Pairing of 5 active spin-½ atoms in shells of an isotropic three-dimensional trap: quasi-spin bounds

Above one frozen level, the model keeps four levels at ε = 0, 1, 2, 3 (in model units), with room for 3, 6, 10, 15 time-reversed pairs. Of the 5 spin-½ atoms, one in level 1 stays unpaired (seniority 1), and its fixed energy 0 is left out. With p_j pairs in level j, and S₊ = Σ S_j₊ creating a pair in any state,
H = 2 p₂ + 4 p₃ + 6 p₄ − G S₊S₋, G = 0.15.
Bound the lowest energy E in this sector.

Bounds are rounded outwards (lower ones down, upper ones up), and the terms that go into them to the safe side. Gaps come from the printed numbers, unless stated otherwise.

Blocking leaves Ω = 2, 6, 10, 15 places for 2 pairs. The levels are quasi-spins 1, 3, 5, 15/2, with S_j₊S_j₋ = p_j(Ω_j − p_j + 1). The Fermi sea p = (2, 0, 0, 0) gives E ≤ 0 − 0.15·(2·1) = −0.3. The total quasi-spin is ≤ 33/2, so its Casimir gives S₊S₋ ≤ 2·32 = 64 and E ≥ 0 − 0.15·64 = −9.6. The state φ that attains 64 fills each level to 2/33, and has energy (2/33)·142 − 9.6 ≤ −0.993.

Schur complement. The state φ draws 2 of 33 places without replacement, so its energy variance is (2·31/32)·[724/33 − (142/33)²] ≤ 6.6327. Orthogonal to φ the quasi-spin is ≤ 31/2, so S₊S₋ ≤ 1·31 and H ≥ 0 − 0.15·31 = −4.65. With φ's energy rounded down, the lower root of (−0.994 − E)(−4.65 − E) = 6.6327 gives E ≥ −5.981.

Two-level pieces. Write H as a sum of three pieces, each with one step of the spectrum and a share of G, so that E is at least the sum of their minima. With q pairs above level k, a piece is tridiagonal in q, for two quasi-spins that Perron–Frobenius makes maximal.
k | piece | quasi-spins | q | lowest ≥
1 | 2 q − 0.0645 S₊S₋ | 1, 31/2 | 0 to 2 | −0.9255
2 | 2 q − 0.0585 S₊S₋ | 4, 25/2 | 0 to 2 | −1.7167
3 | 2 q − 0.027 S₊S₋ | 9, 15/2 | 0 to 2 | −1.0936
Piece 1 has diagonal (−0.129, −0.1285, 0.13) and off-diagonal −0.0645·(√62, √120). Shifted by 0.9255, its pivots are 0.797, 0.473, 0.00041 > 0.
Piece 2 has diagonal (−0.819, 0.0695, 1.192) and off-diagonal −0.0585·(√350, √384). Shifted by 1.7167, its pivots are 0.898, 0.452, 0.00076 > 0.
Piece 3 has diagonal (−0.918, 1.109, 3.244) and off-diagonal −0.027·(√510, √504). Shifted by 1.0936, its pivots are 0.176, 0.0853, 0.033 > 0.
Summing all three, E ≥ −3.736.

Cooper pairs as bosons. Since p_j ≥ S_j₊S_j₋/Ω_j, Cauchy–Schwarz shows that each pair has at least the energy z, for any z < 0 with G Σ Ω_j/(2ε_j − z) ≤ 1. At z = −1.6052 that sum is 0.15·(2/1.6052 + 6/3.6052 + 10/5.6052 + 15/7.6052) < 1, so E ≥ 2·(−1.6052) ≥ −3.211.

Barta. No off-diagonal element of H is positive, so E is at least the least local energy Hψ/ψ of any ψ > 0. With the amplitude Π x_j^p_j on each placement of the 2 pairs, Hψ/ψ = Σ 2ε_j p_j − G[2 + (Σ p_j/x_j)(Σ (Ω_j − p_j) x_j)]. For x = 1, 0.4452, 0.2864, 0.2111, the five lowest of the 10 fillings p and the highest are
(0, 2, 0, 0): 4 − 0.15·(2 + 4.4924·9.8113) ≥ −2.912
(2, 0, 0, 0): 0 − 0.15·(2 + 2·8.7017) ≥ −2.911
(0, 0, 2, 0): 8 − 0.15·(2 + 6.9833·10.1289) ≥ −2.910
(0, 0, 0, 2): 12 − 0.15·(2 + 9.4742·10.2795) ≥ −2.909
(0, 0, 1, 1): 10 − 0.15·(2 + 8.2288·10.2042) ≥ −2.896
(1, 0, 0, 1): 6 − 0.15·(2 + 5.7371·9.4906) ≥ −2.468
So E ≥ −2.912.

The projected BCS state (S₁₊ + 0.47 S₂₊ + 0.29 S₃₊ + 0.21 S₄₊)²|blocked⟩/2! has a squared norm of about 10.5, the t² coefficient of (1 + t)² (1 + 0.2209 t)⁶ (1 + 0.0841 t)¹⁰ (1 + 0.0441 t)¹⁵. It has ⟨p⟩ ≈ 0.732, 0.584, 0.381, 0.303 and, from unrounded values, Σ 2ε_j⟨p_j⟩ ≤ 4.50922 and ⟨S₊S₋⟩ ≥ 48.52735, so E ≤ 4.50922 − 0.15·48.52735 ≤ −2.7698. Barta's least and greatest local energies Hψ/ψ for a converged ψ > 0 (10 components, 10 ms) give −2.7736 ≤ E ≤ −2.7735, with ⟨p⟩ ≈ 0.734, 0.568, 0.387, 0.310. That upper bound is a gain of 2.4735 on the sea, of which this projected state misses 0.15%.

The column G = 0.15 gives the gap from each lower bound above to −2.7735, as a share of that gain. The other two use their own gains, and retuned, unrounded bounds.
method | G = 0.0375 | G = 0.15 | G = 0.6 | time
Casimir | 7143% | 276% | 28% | <1 ms
Schur | 5814% | 130% | 0.71% | <1 ms
two-level pieces | 219% | 39% | 0.82% | 20 ms
bosons | 5.4% | 18% | 4.2% | 60 ms
Barta | 91% | 5.6% | 0.047% | 20 ms